Bounds on the magnetization of the t–J model on a chain with triangles, four-rings and four sites per cell at n = 5/8

Spin-½ electrons move on an infinite one-dimensional lattice with sites A, B, C and D in each cell, and the operators c are projected so that no site is doubly occupied. Each cell's bonds, with the far end's cell offset in brackets, are of four types:
  α: A–B, B–C
  β: A–C
  γ: C–D, D–A(1)
  δ: D–D(1)
Coordination numbers are 3 for A and C, 2 for B, and 4 for D.

  H = Σ_bonds [−t T_ij + J(S_i·S_j − (1/4) n_i n_j)],

with T_ij = Σ_σ (c†_iσ c_jσ + h.c.), n_i = n_i↑ + n_i↓ and S_i the spin at i. Here t = 1 and J = 0.3. There are n = 5/8 electrons per site, or 5/2 per cell. Let m be twice the total Sᶻ per site, and e(m) the lowest energy per site at that m. How large can m be in a ground state, with and without a field term −b m?

Bounds are rounded outwards (lower ones down, upper ones up), and the lines' intercepts down. Percentages come from the printed numbers, and the percentage of saturation is rounded up.

Lower bounds come from Anderson's argument. In a symmetry-averaged state equivalent terms have equal means, so one cell of H − μ Σ n_i − 2bSᶻ has the same mean as any cluster operator h with the same total coefficient for each type of term. That mean is at least the lowest level of h over all particle numbers. The equivalent sites are A ~ C. The coefficients are optimized on the sites D0 A1 B1 C1 D1, and then on D0 A1 B1 C1 D1 A2 B2 C2 D2, there with T_ij and S_i·S_j allowed on further pairs, in 4 s a point. Sites are named by position, so B1 is site B of cell 1. Upper bounds are from matrix-product states of bond dimension up to 56. The gap between the two is given relative to the energy 0.8088 that the lowest trial state gains over uncorrelated sites, filled at random. These have energy −0.0439.

At m = 1/8, with sites numbered from 1 as listed, the coefficients on five sites, at μ = 1.27 and b = 0, round to
  h = −2(T_23 + T_34)/2 − T_24 − 2(T_12 + T_45)/2 − T_15 + 0.6(S_2·S_3 + S_3·S_4)/2 + 0.3 S_2·S_4 + 0.6(S_1·S_2 + S_4·S_5)/2 + 0.3 S_1·S_5 − 0.15(n_2 n_3 + n_3 n_4)/2 − 0.075 n_2 n_4 − 0.15(n_1 n_2 + n_4 n_5)/2 − 0.075 n_1 n_5 − 2.54(n_2 + n_4)/2 − 1.27 n_3 − 1.27(n_1 + n_5)/2.
With 0, 1, 2, … electrons the lowest levels are about 0.00, −3.62, −6.01, −6.888, −6.886, −6.16. The proved minimum gives e ≥ [−6.8879 + 1.27 × 2.5]/4 ≥ −0.9283. A separate certificate, not shown, has less rounded coefficients, and its own minimum over all particle numbers gives −0.9282.

At m = 1/2, the coefficients on five sites, at μ = 0.82 and b = 0.416, round to
  h = −2(T_23 + T_34)/2 − T_24 − 2(T_12 + T_45)/2 − T_15 + 0.6(S_2·S_3 + S_3·S_4)/2 + 0.3 S_2·S_4 + 0.6(S_1·S_2 + S_4·S_5)/2 + 0.3 S_1·S_5 − 0.15(n_2 n_3 + n_3 n_4)/2 − 0.075 n_2 n_4 − 0.15(n_1 n_2 + n_4 n_5)/2 − 0.075 n_1 n_5 − 1.64(n_2 + n_4)/2 − 0.82 n_3 − 0.82(n_1 + n_5)/2 − 1.664(Sᶻ_2 + Sᶻ_4)/2 − 0.832 Sᶻ_3 − 0.832(Sᶻ_1 + Sᶻ_5)/2.
The levels are about 0.00, −3.59, −5.28, −6.064, −6.064, −5.05. The proved minimum gives e ≥ [−6.0638 + 0.82 × 2.5 + 0.416 × 2]/4 ≥ −0.7955.

The table's other lower bounds, including all those on 9 sites, come from separate certificates that are not shown. Unless stated otherwise, what follows uses the better lower bound in each row. Full polarization is m = 5/8. Each certificate holds at every m, as a line of slope b below e(m).
m | lower bound, 5 sites | lower bound, 9 sites | upper bound | gap | the better bound's line
0 | −0.9282 | −0.8772 | −0.8527 | 3.0% | −0.8772
1/8 | −0.9282 | −0.8722 | −0.8502 | 2.7% | −0.8841 + 0.095m
1/4 | −0.8995 | −0.8315 | −0.8043 | 3.4% | −0.9398 + 0.433m
3/8 | −0.8475 | −0.7746 | −0.7578 | 2.1% | −0.9565 + 0.485m
1/2 | −0.7955 | −0.7032 | −0.6893 | 1.7% | −1.0112 + 0.616m
5/8 | −0.7435 | −0.6190 | −0.6173 | 0.21% | –
At full polarization any large enough b will do, so no line is listed.

Without a field, no line may lie above a trial energy at the ground state's m. Here the state with m = 0 reaches −0.8527, so m ≤ (−0.8527 + 0.9398)/0.433 ≤ 0.21. That is 34% of saturation at most. By convexity and spin reversal e(0) is the minimum, so full polarization costs at least −0.6190 + 0.8527 = 0.2337 and at most −0.6173 + 0.8772 = 0.2599 per site. To beat the state with m = 1/2, saturation needs b ≥ (−0.6190 + 0.6893)/0.125 ≥ 0.562.

In a field, m minimizes e − bm. A line a + sm and a trial value Φ of e − bm then require a + (s − b)m ≤ Φ.
  At b = 0.1 the state with m = 1/8 reaches −0.8627, so m ≤ (−0.8627 + 0.9398)/(0.433 − 0.1) ≤ 0.24.
  At b = 0.2 the state with m = 1/8 reaches −0.8752, so m ≤ (−0.8752 + 0.9398)/(0.433 − 0.2) ≤ 0.28.
  At b = 0.4 the state with m = 3/8 reaches −0.9078, so m ≥ (−0.9078 + 0.8841)/(0.095 − 0.4) ≥ 0.07 and m ≤ (−0.9078 + 1.0112)/(0.616 − 0.4) ≤ 0.48.
  At b = 0.5 the state with m = 3/8 reaches −0.9453, so m ≥ (−0.9453 + 0.8841)/(0.095 − 0.5) ≥ 0.15 and m ≤ (−0.9453 + 1.0112)/(0.616 − 0.5) ≤ 0.57.

Convexity also brackets the field that holds a given m between chords (lower limits under 0.01 are left out):
  m = 1/8: b ≤ (−0.7578 + 0.8722)/0.25 ≤ 0.46
  m = 1/4: b ≥ (−0.8315 + 0.8502)/0.125 ≥ 0.14 and b ≤ (−0.6893 + 0.8315)/0.25 ≤ 0.57
  m = 3/8: b ≥ (−0.7746 + 0.8502)/0.25 ≥ 0.30 and b ≤ (−0.6173 + 0.7746)/0.25 ≤ 0.63
  m = 1/2: b ≥ (−0.7032 + 0.7578)/0.125 ≥ 0.43 and b ≤ (−0.6173 + 0.7032)/0.125 ≤ 0.69